Free energy of a mixed-spin Heisenberg cluster on an open chain of 5

Quantum spins a, c, e of size 1/2 and b, d of size 2 have H = ΣJ S·S′ = a·b + c·d − (b·c + d·e). With ħ and Boltzmann's constant 1, bound F = −T ln Z at T = 2.

Bounds are rounded outwards (lower ones down, upper ones up), and the gaps between them come from the printed numbers.

There are 2³ × 5² = 200 states. With X = S(S + 1) = 3/4 and 6, the means mₙ of Hⁿ over them are m₁ = 0, m₂ = ΣJ²XX′/3 = (2×(3/4)×6 + 2×(3/4)×6)/3 = 6 and, with no triangles, m₃ = −ΣJ³XX′/6 = −(2×(3/4)×6 − 2×(3/4)×6)/6 = 0. Exact integer traces give the next ones as 84, 0, 6105/4, 0.

Adding angular momenta, a·b ≥ −3/2, −b·c ≥ −1, c·d ≥ −3/2 and −d·e ≥ −1, so H ≥ −5. Likewise a·b ≤ 1, −b·c ≤ 3/2, c·d ≤ 1 and −d·e ≤ 3/2, so H ≤ 5.

Z/200 is the mean over the spectrum of φ(x) = exp(−(1/2)x), whose derivatives alternate in sign. A Gauss, Radau or Lobatto rule replaces the spectrum by a few weighted nodes with the same first K moments. It fixes none, one or both of those two ends as nodes, and the others are the roots of an orthogonal polynomial. By Hermite's remainder it overestimates Z if it has a node at −5, and otherwise underestimates it.
K = 2: Radau gives (6/31) φ(−5) + (25/31) φ(6/5) ≈ 2.358 + 0.443, so F ≥ −12.657.
   Radau gives (25/31) φ(−6/5) + (6/31) φ(5) ≈ 1.469 + 0.016, so F ≤ −11.387.
K = 3: Lobatto gives (3/25) φ(−5) + (19/25) φ(0) + (3/25) φ(5) ≈ 1.462 + 0.760 + 0.010, so F ≥ −12.203.
   Gauss, from the roots of x² − 6, gives 0.5000 φ(−√6) + 0.5000 φ(√6) ≈ 1.702 + 0.147, so F ≤ −11.825.
K = 4: Radau, from the roots of 19x² − 40x − 66, gives (16/203) φ(−5) + 0.59504 φ((20 − √1654)/19) + 0.32614 φ((20 + √1654)/19) ≈ 0.960 + 1.025 + 0.066, so F ≥ −12.034.
   Radau, from the roots of 19x² + 40x − 66, gives 0.32614 φ(−3.1931) + 0.5950 φ(1.088) + (16/203) φ(5) ≈ 1.6098 + 0.3454 + 0.0065, so F ≤ −11.944.
K = 5: Lobatto, from the roots of 19x² − 66, gives (24/409) φ(−5) + 0.44132 φ(−√1254/19) + 0.44132 φ(√1254/19) + (24/409) φ(5) ≈ 0.715 + 1.121 + 0.174 + 0.005, so F ≥ −11.998.
   Gauss, from the roots of x³ − 14x, gives 0.2143 φ(−√14) + (4/7) φ(0) + 0.2143 φ(√14) ≈ 1.392 + 0.571 + 0.033, so F ≤ −11.978.
K = 6: Radau, from the roots of x³ − 2.521x² − 8.693x + 8.756, gives 0.046895 φ(−5) + 0.3226 φ(−2.460) + 0.48209 φ(0.8648) + 0.14846 φ(4.116) ≈ 0.571 + 1.104 + 0.313 + 0.019, so F ≥ −11.990.
   Radau, from the roots of x³ + 2.521x² − 8.693x − 8.756, gives 0.14846 φ(−4.116) + 0.4821 φ(−0.8648) + 0.32256 φ(2.460) + 0.046895 φ(5) ≈ 1.1625 + 0.7429 + 0.0943 + 0.0038, so F ≤ −11.986.

Twenty traces took <0.01 s. Gaps are relative to −T ln 200 − F, which is 1.39 at the last row's midpoint.
K | F ≥ | F ≤ | gap
6 | −11.9896 | −11.9863 | 0.24%
7 | −11.98823 | −11.98774 | 0.035%
8 | −11.987938 | −11.987877 | 0.0044%
9 | −11.9879099 | −11.9879024 | 0.00054%
10 | −11.98790524 | −11.98790450 | 5.3×10⁻⁵%
For the lower bound at K = 6, the floor −4.87 from a certified diagonalization gives −11.9893.

Lieb's coherent-state bounds put Z/200 between those of classical spins of lengths S and S + 1. On this tree they are products of sinh(u)/u over bonds, where u is |J|/T times the two lengths. The shorter spins have u = 1/2 (×4) and the longer ones 9/4 (×4), so −16.48 ≤ F ≤ −10.92.

The susceptibility has χT = tr M²e^(−H/T)/Z, with M = ΣSᶻ. The same rules bound that trace, on the spectrum weighted by M², and it is divided by the opposite bound on Z. The mean of M² over all states is ΣX/3 = 19/4, that of M²H is (2/9)ΣJXX′ = 0, and higher powers of H give 43/2, 0, 246, 0. With K = 12:
T | F ≥ | F ≤ | χT ≥ | χT ≤
8 | −42.760 | −42.759 | 4.696 | 4.697
4 | −21.929 | −21.928 | 4.546 | 4.547
2 | −11.988 | −11.987 | 4.073 | 4.074
1 | −7.657 | −7.656 | 3.133 | 3.134
1/2 | −5.970 | −5.967 | 2.15 | 2.17